3-state Potts model on the fcc lattice, with J₁, J₂, J₄, J₅ and J₆

The infinite fcc lattice consists of the integer points (x, y, z) with x + y + z even, with metric R² = x² + y² + z². Each site has one of 3 colours s, and H = Σ J δ(sᵢ, sⱼ), counting each pair once, with couplings labelled by symmetry class.

class | R² | example | pairs per site
1 | 2 | (0,0,0) to (1,1,0) | 6
2 | 4 | (0,0,0) to (2,0,0) | 3
4 | 8 | (0,0,0) to (2,2,0) | 6
5 | 10 | (0,0,0) to (3,1,0) | 12
6 | 12 | (0,0,0) to (2,2,2) | 4

Bound the ground-state energy per site, E₀, for (J₁, J₂, J₄, J₅, J₆) = (−4, 1, 1, −1, 1), (−20, 9, 2, 7, 2) and (10, 2, −1, 2, 2).

With spatial averages P = ⟨δ(sᵢ, sⱼ)⟩, the energy per site is E = 6J₁P₁ + 3J₂P₂ + 6J₄P₄ + 12J₅P₅ + 4J₆P₆. An inequality that holds in every state of a small cluster can be averaged over all the cluster's symmetry images. That makes it a linear constraint on these moments in any configuration, periodic or not. Below, a, b, c, … are the values on a cluster's sites, in order, and brackets give the classes of their pairs. Each step adds a constraint that the last optimum violates, and minimizes E again. The steps were picked from a wider search, with the final certificate known.

For (−4, 1, 1, −1, 1), E = −24P₁ + 3P₂ + 6P₄ − 12P₅ + 4P₆. Term by term, E ≥ −36 at the moments (P₁, P₂, P₄, P₅, P₆) = (1, 0, 0, 1, 0).
On the straight row a (0,0,0), b (1,1,0), c (2,2,0) [ab, bc in class 1; ac in 4], weights 1, −1, 1 give ⟨Σ N²⟩ = 3 − 4P₁ + 2P₄ ≥ 1, or L₁ = 1 − 2P₁ + P₄ ≥ 0. Here N is the total weight of the sites of one colour, and 3 integers with a given sum have the least Σ N² when as equal as possible. It was −1 at the last optimum; now linear programming gives E ≥ −30 at (1, 0, 1, 1, 0).
On the right triangle a (0,0,0), b (2,0,0), c (1,1,0) [ac, bc in 1; ab in 2], weights 1, 1, −1 give ⟨Σ N²⟩ = 3 − 4P₁ + 2P₂ ≥ 1, or L₂ = 1 − 2P₁ + P₂ ≥ 0. It was −1; now E ≥ −27 at (1, 1, 1, 1, 0).
On (0,0,0), (2,2,0), (0,0,2) [ac in 2; ab in 4; bc in 6], weights −1, 1, 1 give ⟨Σ N²⟩ = 3 − 2P₂ − 2P₄ + 2P₆ ≥ 1, or L₃ = 1 − P₂ − P₄ + P₆ ≥ 0. It was −1; now E ≥ −51/2 at (3/4, 1/2, 1/2, 1, 0).
On (0,0,0), (3,1,0), (1,3,0) [bc in 4; ab, ac in 5], weights −1, 1, 1 give ⟨Σ N²⟩ = 3 + 2P₄ − 4P₅ ≥ 1, or L₄ = 1 + P₄ − 2P₅ ≥ 0. It was −1/2; now E ≥ −23 at (1, 1, 1, 1, 1).
The certificate is E + 23 = 5L₁ + 7L₂ + 4L₃ + 5L₄ + 2(1 − P₅), in which no term is negative. From above, a search of periodic cells suggests colour 1 everywhere. Per cell 6 of 6, 3 of 3, 6 of 6, 12 of 12 and 4 of 4 pairs are alike, which matches the optimum, so E₀ = −23.
Relative to the ordering energy (a uniformly random configuration’s energy minus this one’s), −23/3 + 23 = 46/3, the gap went 85%, 46%, 26%, 16%, 0, and dropping one constraint reopens it to 26% (L₁), 46% (L₂), 26% (L₃) or 16% (L₄). For general couplings the multipliers are −3J₁ − 3J₂ − 4J₆ on L₁, 3J₂ + 4J₆ on L₂, 4J₆ on L₃, 3J₁ + 3J₂ + 6J₄ + 8J₆ on L₄ and −6J₁ − 6J₂ − 12J₄ − 12J₅ − 16J₆ on (1 − P₅). Varying J₅ alone, the proof holds for J₅ ≤ −5/6.

For (−20, 9, 2, 7, 2), E = −120P₁ + 27P₂ + 12P₄ + 84P₅ + 8P₆. With L₁ to L₄, E ≥ −73 at (1, 1, 1, 0, 1).
On (1,−1,0), (0,0,0), (3,1,0) [ab in 1; ac in 4; bc in 5], weights −1, 1, 1 give ⟨Σ N²⟩ = 3 − 2P₁ − 2P₄ + 2P₅ ≥ 1, or L₅ = 1 − P₁ − P₄ + P₅ ≥ 0. It was −1; now E ≥ −67 at (2/3, 1/3, 1/3, 0, 0).
On a (0,0,0), b (1,1,0), c (3,1,0), d (0,2,0) [ab, bd in 1; ad, bc in 2; ac, cd in 5], weights 1, −1, 1, 1 give ⟨Σ N²⟩ = 4 − 4P₁ + 4P₅ ≥ 1+1, or L₆ = 1 − 2P₁ + 2P₅ ≥ 0. It was −1/3; now E ≥ −60 at (1/2, 0, 0, 0, 0).
On a (0,0,0), b (2,0,0), c (1,1,0), d (0,2,0) [ac, bc, cd in 1; ab, ad in 2; bd in 4], weights 1, 1, −1, 1 give ⟨Σ N²⟩ = 4 − 6P₁ + 4P₂ + 2P₄ ≥ 1+1, or L₇ = 1 − 3P₁ + 2P₂ + P₄ ≥ 0. It was −1/2; now E ≥ −54 at (1/2, 0, 1/2, 0, 0).
On the cube a (0,0,0), b (2,0,0), c (0,2,0), d (2,2,0), e (0,0,2), f (2,0,2), g (0,2,2), k (2,2,2) [ab, ac, ae, bd, bf, cd, cg, dk, ef, eg, fk, gk in 2; ad, af, ag, bc, be, bk, ce, ck, df, dg, ek, fg in 4; ak, bg, cf, de in 6], unit weights give ⟨Σ N²⟩ = 8 + 24P₂ + 24P₄ + 8P₆ ≥ 9+9+4, or L₈ = −7 + 12P₂ + 12P₄ + 4P₆ ≥ 0. It was −1; now E ≥ −107/2 at (7/12, 1/6, 5/12, 1/12, 0).
On the centred square a (0,0,0), b (2,0,0), c (1,1,0), d (0,2,0), e (2,2,0) [ac, bc, cd, ce in 1; ab, ad, be, de in 2; ae, bd in 4], weights 1, 1, −2, 1, 1 give ⟨Σ N²⟩ = 8 − 16P₁ + 8P₂ + 4P₄ ≥ 1+1, or L₉ = 3 − 8P₁ + 4P₂ + 2P₄ ≥ 0. It was −1/6; now E ≥ −213/4 at (13/24, 1/12, 1/2, 1/24, 0).
On the tetrahedron a (1,2,−1), b (2,0,0), c (−1,0,1), d (0,2,2) [ab, cd in a further class 3, with R² = 6; ad, bc in 5; ac, bd in 6], unit weights give ⟨Σ N²⟩ = 4 + 4P₅ + 4P₆ + 4P₃ ≥ 4+1+1, or −1 + 2P₅ + 2P₆ + 2P₃ ≥ 0. On a (1,0,−1), b (0,0,0), c (3,1,0), d (0,2,0), e (1,0,1) [ab, be in 1; ae, bd in 2; ac, ad, ce, de in 3; bc, cd in 5], weights −1, 1, 1, 1, −1 give ⟨Σ N²⟩ = 5 − 4P₁ + 4P₂ + 4P₅ − 8P₃ ≥ 1, or 1 − P₁ + P₂ + P₅ − 2P₃ ≥ 0. Adding these two cancels P₃ and leaves L₁₀ = −P₁ + P₂ + 3P₅ + 2P₆ ≥ 0. It was −1/3; now E ≥ −52 at (1/2, 0, 1/2, 0, 1/4).
The certificate is E + 52 = (501/14)L₆ + (1/14)L₈ + (39/7)L₉ + (27/7)L₁₀ + (6/7)P₅. Take colour 1 where x + y − z ≡ 0 mod 3; colour 2 for 1; otherwise colour 3 (3-site cell). Per cell 9 of 18, 0 of 9, 9 of 18, 0 of 36 and 3 of 12 pairs are alike, which matches the optimum, so E₀ = −52.
Relative to the ordering energy, 11/3 + 52 = 167/3, the gap went 38%, 27%, 14%, 3.6%, 2.7%, 2.2%, 0, and dropping one constraint reopens it to 21% (L₆), 0.45% (L₈), 2.2% (L₉) or 2.2% (L₁₀). The simpler choice of colour 1 everywhere has moments (1, 1, 1, 1, 1), so the certificate's nonzero terms are L₆ = 1, L₈ = 21, L₉ = 1, L₁₀ = 5 and P₅ = 1, and it lies (501/14)·1 + (1/14)·21 + (39/7)·1 + (27/7)·5 + (6/7)·1 = 63 above the lower bound.

For (10, 2, −1, 2, 2), E = 60P₁ + 6P₂ − 6P₄ + 24P₅ + 8P₆. With L₁ to L₁₀, E ≥ −6 at (0, 0, 1, 0, 0).
On the regular tetrahedron a (0,0,0), b (1,1,0), c (1,0,1), d (0,1,1) [all pairs in class 1], unit weights give ⟨Σ N²⟩ = 4 + 12P₁ ≥ 4+1+1, or L₁₁ = −1 + 6P₁ ≥ 0. It was −1; now E ≥ 17/3 at (1/6, 0, 5/6, 0, 1/12).
On the tetrahedron a (0,0,0), b (3,1,0), c (3,0,1), d (0,1,1) [ad, bc in 1; ab, ac, bd, cd in 5], unit weights give ⟨Σ N²⟩ = 4 + 4P₁ + 8P₅ ≥ 4+1+1, or L₁₂ = −1 + 2P₁ + 4P₅ ≥ 0. It was −2/3; now E ≥ 8 at (1/6, 0, 1, 1/6, 0).
On the square a (1,−1,0), b (0,0,0), c (2,0,0), d (1,1,0) [ab, ac, bd, cd in 1; ad, bc in 2], unit weights give ⟨Σ N²⟩ = 4 + 8P₁ + 4P₂ ≥ 4+1+1, or L₁₃ = −1 + 4P₁ + 2P₂ ≥ 0. It was −1/3; now E ≥ 10 at (1/6, 1/6, 5/6, 1/6, 0).
On a (1,−1,0), b (0,0,0), c (2,0,0), d (1,1,0), e (1,0,1) [ab, ac, ae, bd, be, cd, ce, de in 1; ad, bc in 2], unit weights give ⟨Σ N²⟩ = 5 + 16P₁ + 4P₂ ≥ 4+4+1, or L₁₄ = −1 + 4P₁ + P₂ ≥ 0. It was −1/6; now E ≥ 12 at (1/6, 1/3, 2/3, 1/6, 0).
On a (1,0,−1), b (0,1,−1), c (0,0,0), d (2,0,0), e (1,1,0), f (2,2,0), g (1,0,1), k (0,1,1) [ab, ac, ad, ae, bc, be, ce, cg, ck, de, dg, ef, eg, ek, gk in 1; ag, bk, cd, df in 2; af, ak, bd, bf, bg, dk, fg, fk in 3; cf in 4], weights 1, 1, 2, 1, 1, −1, 1, 1 give ⟨Σ N²⟩ = 11 + 36P₁ + 6P₂ − 4P₄ ≥ 9+4+4, or L₁₅ = −3 + 18P₁ + 3P₂ − 2P₄ ≥ 0. It was −1/3; now E ≥ 64/5 at (1/6, 2/5, 3/5, 1/6, 0).
On a (2,1,−1), b (0,0,0), c (2,2,0), d (1,0,1), e (0,1,1) [ac, bd, be, de in 1; ab, ad, cd, ce in 3; ae, bc in 4], weights −1, 1, −1, 1, 1 give ⟨Σ N²⟩ = 5 + 8P₁ − 4P₄ − 8P₃ ≥ 1, or 1 + 2P₁ − P₄ − 2P₃ ≥ 0. On a (0,0,0), b (2,0,0), c (−1,1,0), d (1,1,0), e (−1,0,1), f (1,0,1), g (0,1,1) [ac, ad, ae, af, ag, bd, bf, ce, cg, df, dg, eg, fg in 1; ab, cd, ef in 2; bg, cf, de in 3; bc, be in 5], unit weights give ⟨Σ N²⟩ = 7 + 26P₁ + 6P₂ + 4P₅ + 6P₃ ≥ 9+4+4, or −5 + 13P₁ + 3P₂ + 2P₅ + 3P₃ ≥ 0. Adding these two with weights 3 and 2 cancels P₃ and leaves L₁₆ = −7 + 32P₁ + 6P₂ − 3P₄ + 4P₅ ≥ 0. It was −2/5; now E ≥ 40/3 at (1/6, 4/9, 5/9, 1/6, 0).
The certificate is E − 40/3 = 2L₃ + (4/3)L₁₁ + (14/3)L₁₂ + (4/3)L₁₆ + 6P₆. Take colour 1 at (0,0,0), (0,2,0); colour 2 at (0,1,1), (0,0,2), (1,0,3); otherwise colour 3, with periods (1,1,2), (1,1,−2), (2,−2,0) (8-site cell). Per cell 8 of 48, 12 of 24, 16 of 48, 16 of 96 and 0 of 32 pairs are alike, and the moments are (1/6, 1/2, 1/3, 1/6, 0), so 40/3 ≤ E₀ ≤ 15. The gap, 2·(1/6) + (4/3)·1 = 5/3, comes from L₃ = 1/6 and L₁₆ = 1. The search did not close it.
Relative to the ordering energy, 92/3 − 15 = 47/3, the gap went 134%, 60%, 45%, 32%, 19%, 14%, 11%, and dropping one constraint widens it to 19% (L₃), 19% (L₁₁), 30% (L₁₂) or 14% (L₁₆). The simpler choice of colour 1 where 2x + z ≡ 0 mod 4; colour 2 for 3; otherwise colour 3 (4-site cell) has moments (1/6, 2/3, 1/3, 1/6, 0), so the certificate's nonzero term is L₁₆ = 2, and it lies (4/3)·2 = 8/3 above the lower bound.

The searches whose results were kept took 0.3 s, with candidate clusters and inequalities already listed.